Quantum Max Cut on a bipartite graph with 9 vertices and 16 edges

On 9 qubits, hᵢⱼ = (1 − SWAPᵢⱼ)/2 projects on a singlet. Bound the top eigenvalue λ of Σ hᵢⱼ over the 16 edges 1–2, 2–3, 2–5, 2–7, 2–8, 2–9, 3–4, 3–6, 4–5, 4–7, 4–8, 4–9, 5–6, 6–7, 6–8, 6–9.

Bounds are rounded outwards (lower ones down, upper ones up). Percentages come from the printed bounds, and the share of λ that the cut achieves is rounded down.

Any state's score bounds λ from below. A maximum cut, {1,3,5,7,8,9} | {2,4,6}, takes every edge, and scores 16/2 as a product state. Singlets on the matching 2–9, 3–6, 4–5 leave 1/4 on the other edges, and score 3 + 13/4 = 6.25.

From above, a star of d edges has Σh ≤ (d+1)/2, so the positive parts of 2⟨h⟩ − 1 form a fractional matching. Its dual, yᵢ + yⱼ ≥ 1 with y = 1 on {2,4,6} (0 elsewhere), gives λ ≤ (16 + 3)/2 = 9.5.

Squares of Hermitian operators are nonnegative, and expand by h² = h and {hᵢⱼ, hᵢₖ} = (hᵢⱼ + hᵢₖ − hⱼₖ)/2. Images are under the 240 symmetries generated by (8 9), (7 8), (5 7), (4 6) and (3 5).
  (7 − 2(h₁₂ + h₂₃ + h₂₅ + h₂₇ + h₂₈ + h₂₉))² ≤ 49 − 14(h₁₂ + h₂₃ + h₂₅ + h₂₇ + h₂₈ + h₂₉) (non-edges dropped), weight 3
  (3 − (h₃₄ + h₄₅ + h₄₇ + h₄₈ + h₄₉))² = 9 − 3(h₃₄ + h₄₅ + h₄₇ + h₄₈ + h₄₉) − 0.5(h₃₅ + h₃₇ + h₃₈ + h₃₉ + h₅₇ + h₅₈ + h₅₉ + h₇₈ + h₇₉ + h₈₉), weight 14, 2 images
The weighted sum is ≥ 0, with constant 3×49 + 2×14×9 = 399. Dropping non-edges, each coefficient of −h should reach 42:
  1–2: 3×14 = 42
  2–3, 2–5, 2–7, 2–8, 2–9: 3×14 = 42
  10 edges like 3–4: 14×3 = 42
So λ ≤ 399/42 = 9.5.

Diagonalization certifies 9.46995 ≤ λ ≤ 9.46996. Measured from the lower end, the stars are 0.32% off and these squares 0.32%. At level k of a hierarchy, a semidefinite program finds the best sum of squares of degree-k polynomials in Paulis or swaps:
  Pauli level 1 (8 moments): λ ≤ 16.0001, 69% off
  swap level 1 (29 moments): λ ≤ 9.47003, <0.001% off
  Pauli level 2 (29 moments): λ ≤ 9.46997, <0.001% off
  swap level 1 plus products of two edges (41 moments): λ ≤ 9.46996, <0.001% off

Total spin 9/2 scores 0. For each lower total spin S, the top eigenvalue, and its bound from swap level 1 with ⟨hS²⟩ = S(S+1)⟨h⟩ imposed:
  S = 7/2, irrep [8,1], dimension 9 − 1 = 8: x/2 ≈ 4.157, where x³ − 15x² + 61x − 45 = 0; bound 4.157
  S = 5/2, irrep [7,2], dimension 36 − 9 = 27: x/2 ≈ 7.305, where x⁴ − 40x³ + 576x² − 3516x + 7600 = 0; bound 7.309
  S = 3/2, irrep [6,3], dimension 84 − 36 = 48: x/2 ≈ 9.470, where x³ − 45x² + 661x − 3171 = 0; bound 9.470
  S = 1/2, irrep [5,4], dimension 126 − 84 = 42: 9; bound 9.001
Only S = 3/2 has a bound reaching λ.

By the printed squares alone, the cut achieves 8/9.5 ≥ 84.2% of λ.